Weighted clusters for the spin-1 bilinear-biquadratic model on the pendant-spin fluorite net, J = (1, 1, 1), b = 0.5

Spins 1 sit on the infinite fluorite net with one extra site hanging from every site. Its 3D cell has six sites (A, B1, B2, C, D1, D2), and B1(−1,0,0) is B1 shifted by (−1,0,0) cells. Each cell's eleven bonds form three symmetry classes:
class 1, J₁ = 1: A–B1, A–B1(−1,0,0), A–B1(0,−1,0), A–B1(0,0,1), A–B2, A–B2(1,0,0), A–B2(0,1,0), A–B2(0,0,−1) (making a connected net)
class 2, J₂ = 1: A–C (to the pendant sites, making dimers)
class 3, J₃ = 1: B1–D2, B2–D1 (to the pendant sites, making dimers)
H = Σ J [Sᵢ·Sⱼ + b (Sᵢ·Sⱼ)²] counts each bond once, with b = 0.5 and ħ = 1. Bound the ground-state energy per site, e.

Bounds are rounded outwards (lower ones down, upper ones up). Unless stated otherwise, gaps and percentages come from the printed numbers.

Let c₁, c₂, c₃ be the means of ⟨S·S⟩ over each class and q₁, q₂, q₃ those of ⟨(S·S)²⟩ over each class. Then e = (4/3)c₁ + (1/6)c₂ + (1/3)c₃ + (2/3)q₁ + (1/12)q₂ + (1/6)q₃. One bond has S·S = −2, −1, 1 at total spin 0, 1, 2, with levels 0, −0.5, 1.5. Term by term, e ≥ −(11/6) × 0.5 > −0.9167.

Any state bounds e from above. These repeat a unit along the given cell vectors, perhaps with commuting or disjoint gates on top, so that interval arithmetic can evaluate them on the infinite lattice.
optimized unit | repeated by | e ≤
six unentangled spins | (1,0,0) (0,1,0) (0,0,1) | 10⁻⁶
one 10-site and one 8-site cluster | (1,1,3) (1,0,0) (0,1,0) | −0.0715
one 10-site and one 8-site cluster joined by three 3-site gates | (1,0,0) (1,−2,1) (0,1,1) | −0.0906

For Anderson's cluster bound, spread one cell's total couplings, 8 for c₁, 1 for c₂, 2 for c₃, 4 for q₁, 0.5 for q₂ and 1 for q₃, over the matching terms in a cluster, to make an operator W. Averaged over its symmetry copies, ⟨W⟩ = 6e in the ground state, so e ≥ λ/6 for its lowest eigenvalue λ. The weights can be tuned, and other terms added with weights that cancel over equivalent places, since neither changes that average. These are five of 16 clusters tried with tuned weights, each the best trade-off of bound and simplicity in its size range, except IV, picked as a weaker contrast:
I, a class-1 bond with three of its twelve neighbours: A, B1, C, D2, B2
II, a class-1 bond with three of its twelve neighbours and one further site: A, B1, C, D2, B2, D1
III, a class-1 bond with six of its twelve neighbours: A, B1, C, D2, B2, A(1,0,0), A(0,1,0), A(0,0,−1)
IV, a class-1 square with four of its 20 neighbours: A, B1, A(1,0,0), B2(1,0,0), D2, D1(1,0,0), C, C(1,0,0)
V, B1 with its five neighbours and four further sites: B1, A, D2, C, A(1,0,0), A(0,1,0), A(0,0,−1), B2(1,0,0), B2(0,1,0), B2(0,0,−1)

The table has certified lower bounds on e, with the number of free weights in brackets. The gap is from a row's best bound to the best trial state's energy, relative to 1.3128, that state's depth below the infinite-temperature energy 11/9.
cluster | sites | bonds by class | equal weights | tuned weights | added pair terms | added four-site terms | gap | seconds
I | 5 | 2+1+1 | −0.5807 | −0.5805 (2) | −0.5714 (4) | −0.5714 (5) | 37% | 0.1
II | 6 | 2+1+2 | −0.5567 | none free | none free | none free | 36% | <0.1
III | 8 | 5+1+1 | −0.3028 | −0.2505 (4) | −0.2374 (10) | −0.2363 (18) | 11% | 2
IV | 8 | 4+2+2 | −0.3551 | none free | none free | none free | 20% | 0.2
V | 10 | 10+1+1 | −0.2916 | −0.2298 (6) | −0.2224 (12) | not run | 10% | 28
On V, tuned weights close 31% of the gap from −0.2916 and added pair terms 3.7%.

Number the sites of V from 1 to 10. Each row's terms share its weight evenly.
for | terms | equal weight | mean in a ground state of that W | tuned weight
c₁ | 1–2 | 0.8 | −0.739 | 1.91
c₁ | 1–5, 1–6, 1–7 | 2.4 | −0.907 | 3.77
c₁ | 2–8, 2–9, 2–10 | 2.4 | −1.119 | 1.92
c₁ | 5–8, 6–9, 7–10 | 2.4 | −1.374 | 0.4
c₂ | 2–4 | 1 | −1.187 | 1
c₃ | 1–3 | 2 | −1.099 | 2
q₁ | 1–2 | 0.4 | 1.695 | 0.86
q₁ | 1–5, 1–6, 1–7 | 1.2 | 1.772 | 1.72
q₁ | 2–8, 2–9, 2–10 | 1.2 | 2.007 | 1.02
q₁ | 5–8, 6–9, 7–10 | 1.2 | 2.242 | 0.4
q₂ | 2–4 | 0.5 | 2.009 | 0.5
q₃ | 1–3 | 1 | 1.477 | 1
Equal weights let c₁ be −1.374 on 5–8 but −0.739 on the equivalent 1–2. Tuning gives these two terms the weights 0.13 and 1.9, and both means become −1.128 in a mixture of the tuned W's lowest states. For total Sᶻ = 0, 1, 2, 3, 4, W's lowest levels are −1.3783, −1.3671, −1.3408, −1.2906, −1.1976, and no other sector goes below the least of them. With these rounded weights, interval Cholesky factorization proves W ≥ −1.3783, so e ≥ −0.2298.

That optimum still tells apart operators that the lattice makes equivalent. Added terms equalize the sets (a), (b) and (c) in turn, each the best of up to four tried, using three of the six further free weights.
set | added terms | mean just before its turn | weight
(a) | S·S on 2–5, 2–6, 2–7 | 0.942 | −0.46
(a) | S·S on 5–6, 5–7, 6–7 | 0.972 | 0.46
(b) | (S·S)² on 1–4 | 1.041 | 0.63
(b) | (S·S)² on 4–8, 4–9, 4–10 | 1.020 | −0.63
(c) | S·S on 2–3 | 0.926 | −0.51
(c) | S·S on 3–5, 3–6, 3–7 | 0.948 | 0.51
The twelve earlier weights are now 2.07, 3.77, 1.87, 0.29, 1, 2, 1.02, 1.55, 1.18, 0.25, 0.5, 1. With this rounding, W ≥ −1.3452, so e ≥ −0.2242, a gain of 0.0056. With unrounded weights, the three steps bring 49.7%, 27.7% and 22.6% of the gain. The table's −0.2224 comes from a separate certificate, with all twelve free weights tuned to seven decimals.

The best lower bound is the table's entry for V with added pair terms, whose certificate isn't printed. So −0.2224 ≤ e ≤ −0.0906, which is 0.0906 to 0.2224 below the unentangled state's 0.
uncertified mean | optimum of cluster V | best trial state | difference × coefficient in e
c₁ | −1.1269 | −0.9940 | 0.1772
c₂ | −1.2535 | −1.1518 | 0.0170
c₃ | −1.1995 | −1.2538 | −0.0181
q₁ | 2.0522 | 1.9720 | −0.0535
q₂ | 2.1808 | 2.0831 | −0.0081
q₃ | 2.0345 | 2.1380 | 0.0173
The last column adds up to 0.1318, which is cluster V's gap.

Retuning cluster III, without added terms, at other values of b gives these bounds, beside some of its uncertified means:
b | e ≥ | q₁ | q₂ | q₃
−0.1 | −2.6446 | 2.22 | 2.69 | 2.29
0.1 | −1.8200 | 2.17 | 2.61 | 2.23
0.3 | −1.0174 | 2.11 | 2.48 | 2.14
0.7 | 0.3253 | 1.45 | 1.08 | 1.08
0.9 | 0.7985 | 1.30 | 1.06 | 1.07
1.3 | 1.5988 | 1.04 | 1.01 | 1.03
Used as a trial state at another b, the original ground state has energy e + ((4/3)q₁ + (1/6)q₂ + (1/3)q₃)(b − 0.5), which can't be below that row's bound. Since e ≤ −0.0906, b = 0.9 gives (4/3)q₁ + (1/6)q₂ + (1/3)q₃ ≥ (0.7985 + 0.0906)/0.4 ≥ 2.222 and b = −0.1 gives (4/3)q₁ + (1/6)q₂ + (1/3)q₃ ≤ (−2.6446 + 0.0906)/(−0.6) ≤ 4.257.